Twelve neutrons in the 0j15/2 shell with a quadrupole force: bounds on the lowest I = 13 level

Twelve neutrons occupy one j = 15/2 orbit, a finite basis of 16 states. In MeV,
H = −n₀ − 0.86 n₂ − 0.56 n₄ − 0.17 n₆ + 0.22 n₈ + 0.48 n₁₀ + 0.43 n₁₂ − 0.14 n₁₄,
where n_J counts the pairs of angular momentum J = 0, 2, …, 14. The pair energies are those of a pure quadrupole–quadrupole attraction, rounded. Bound E, the lowest of the four levels with total spin I = 13.

Bounds are rounded outwards (lower ones down, upper ones up), and the certificate's collected terms down. Gaps and percentages come from the printed numbers.

⟨H⟩ depends only on the mean n_J ≥ 0, so minimizing it under any conditions that every state obeys bounds E from below. There are 12·11/2 = 66 pairs, so E ≥ 66·(−1) = −66. Written as a sum over pairs, I² fixes X = 6 n₂ + 20 n₄ + 42 n₆ + 72 n₈ + 110 n₁₀ + 156 n₁₂ + 210 n₁₄ at I(I + 1) + 12·10·j(j + 1) = 182 + 7650 = 7832. These sum rules give −33.93, at n₀ ≈ 28.70 and n₁₄ ≈ 37.30.

The square of the rank-k multipole operator (k = 2, …, 15) can't be negative. Recoupled into pairs, it is G_k = 12 + 2 Σ R_k(J) n_J ≥ 0, with R_k(J) = −16{15/2 15/2 J; 15/2 15/2 k} (a 6j symbol). The four holes form pairs too. In a channel of w = 2J + 1 states, reordering the operators counts h_J = n_J + w(1 − 2·12/16) ≥ 0 of them, so n₀ ≥ 1/2, n₂ ≥ 5/2, n₄ ≥ 9/2, n₆ ≥ 13/2, n₈ ≥ 17/2, n₁₀ ≥ 21/2, n₁₂ ≥ 25/2 and n₁₄ ≥ 29/2. With v particles unpaired (the seniority), the quasi-spin Casimir gives n₀ = (12 − v)(6 − v)/32. Only v = 4 occurs here, so n₀ = 1/2.

Of these 23 inequalities the minimum violates 14. Each step imposes the violated one that raises the bound most. Only the closest runners-up are named, and bounds come from the unrounded minima.
1. G₃ = 12 − (881790 n₀ + 642694 n₂ + 194470 n₄ − 236642 n₆ − 400722 n₈ − 164970 n₁₀ + 294294 n₁₂ + 248430 n₁₄)/440895 is −66.4 there. Imposing G₃ ≥ 0 gives E ≥ −15.24, at n₄ ≈ 12.74, n₆ ≈ 21.48 and n₁₄ ≈ 31.79. In its place, G₁₅ (which was −45) would give −17.06, n₁₀ ≥ 21/2 would give −23.12 and G₅ (which was −78) would give −23.21.
2. Imposing n₁₂ ≥ 25/2 gives E ≥ −6.02, at n₄ ≈ 7.64, n₆ ≈ 23.23, n₁₂ = 25/2 and n₁₄ ≈ 22.64. In its place, G₄ (which was −40) would give −7.96, n₁₀ ≥ 21/2 would give −9.56 and n₈ ≥ 17/2 would give −13.63.
3. Imposing n₁₀ ≥ 21/2 gives E ≥ −0.35, at n₄ ≈ 10.28, n₆ ≈ 13.98, n₁₀ = 21/2, n₁₂ = 25/2 and n₁₄ ≈ 18.73. In its place, G₄ (which was −27) would give −1.14.
4. Imposing n₈ ≥ 17/2 gives E ≥ 1.26, at n₄ ≈ 14.59, n₆ ≈ 2.13, n₈ = 17/2, n₁₀ = 21/2, n₁₂ = 25/2 and n₁₄ ≈ 17.78. In its place, G₄ (which was −9.0) would give 1.00.
5. Imposing n₆ ≥ 13/2 gives E ≥ 1.61, at n₂ ≈ 4.23, n₄ ≈ 6.19, n₆ = 13/2, n₈ = 17/2, n₁₀ = 21/2, n₁₂ = 25/2 and n₁₄ ≈ 17.59. In its place, G₆ (which was −9.1) would give 1.56.
6. Imposing n₀ ≥ 1/2 gives E ≥ 1.62, at n₀ = 1/2, n₂ ≈ 3.46, n₄ ≈ 6.46, n₆ = 13/2, n₈ = 17/2, n₁₀ = 21/2, n₁₂ = 25/2 and n₁₄ ≈ 17.58.
Now all 23 hold. For a certificate, subtract the conditions with rounded multipliers, collect terms, and give all 66 pairs the lowest coefficient:
H ≥ H − 0.2623 G₃ − 0.7258 h₁₂ − 0.612 h₁₀ − 0.3021 h₈ − 0.08115 h₆ − 0.01654 h₀ − 0.00238 (X − 7832)
≥ 34.0946 − 0.4920 n₀ − 0.4920 n₂ − 0.4920 n₄ − 0.4919 n₆ − 0.4919 n₈ − 0.4920 n₁₀ − 0.4920 n₁₂ − 0.4921 n₁₄
≥ 34.0946 − 66·0.4921 ≥ 1.61. The unrounded certificate, which isn't printed, proves the stronger 1.62.
Leaving out one group at a time, the linear program falls to 0.38 without the hole pairs and to 1.13 without the odd-rank G_k, and can spare seniority or the even-rank G_k.

Trial states in this sector bound E from above. The best I = 13 vector in 27 determinants (10 ms), with n_J ≈ 0.50, 3.53, 4.90, 7.47, 9.01, 10.59, 13.23, 16.77, gives E ≤ 2.86. (A state of greatest G₂ does as well, to two decimals.) The best vector's excess of 1.25 MeV over 1.61 comes from the certificate's terms (multiplier times value in the unrounded state), led by 0.7258·0.726 for h₁₂ (42%), 0.2623·1.58 for G₃ (33%), 0.3021·0.513 for h₈ (12%), 0.08115·0.968 for h₆ (6%) and 0.612·0.0896 for h₁₀ (4%). The other 3% is rounding and smaller terms.

For O of the form a†a†a† (T1) or a†a†a (T2), the three-body terms of O†O + OO† ≥ 0 cancel, which leaves 40 matrix conditions on the n_J, of size ≤ 8. Step 6 violates ten, above all T2 at rank 9/2. That one implies 5 n₀ − 13 n₂ − 19 n₄ + 35 n₆ + 52 n₈ − 13 n₁₀ + 63 n₁₂ − 69 n₁₄ ≥ 0, where step 6 has −58, and this cut alone gives 1.70. With all 40, a minimum (uncertified) has n_J ≈ 0.50, 3.65, 5.36, 7.33, 8.58, 10.50, 12.86, 17.22.
conditions | E ≥ | gap | time
sum rules | −33.93 | 2420% | <1 ms
linear program | 1.62 | 82% | 3 ms
+ T1 | 1.62 | 82% | 20 ms
+ T2 | 2.15 | 47% | 60 ms
Gaps to the upper bound are shares of the 1.52 MeV of binding below 4.38, the mean energy of all states. So 2.15 ≤ E ≤ 2.86 MeV, with the lower bound from the T2 row, whose own certificate isn't printed.

Nearby spins have these numbers of levels, two lower bounds and upper bound.
I | levels | linear program | + T1, T2 | E ≤
9 | 5 | 1.40 | 1.72 | 3.65
10 | 7 | 1.45 | 1.79 | 2.96
11 | 4 | 1.50 | 1.92 | 3.53
12 | 7 | 1.56 | 2.01 | 2.50
13 | 4 | 1.62 | 2.15 | 2.86
14 | 5 | 1.69 | 2.28 | 3.21
15 | 3 | 1.76 | 2.43 | 3.56
16 | 4 | 1.84 | 2.59 | 3.78
A further trial vector, of unrestricted spin, puts the ground state at or below 1.54. Run on all 23 possible spins, listed or not, the linear program leaves I ≤ 11 for it, the least bound among the rest being 1.56 at I = 12. Adding T1 and T2 leaves I ≤ 6, the least bound among the rest being 1.57 at I = 7.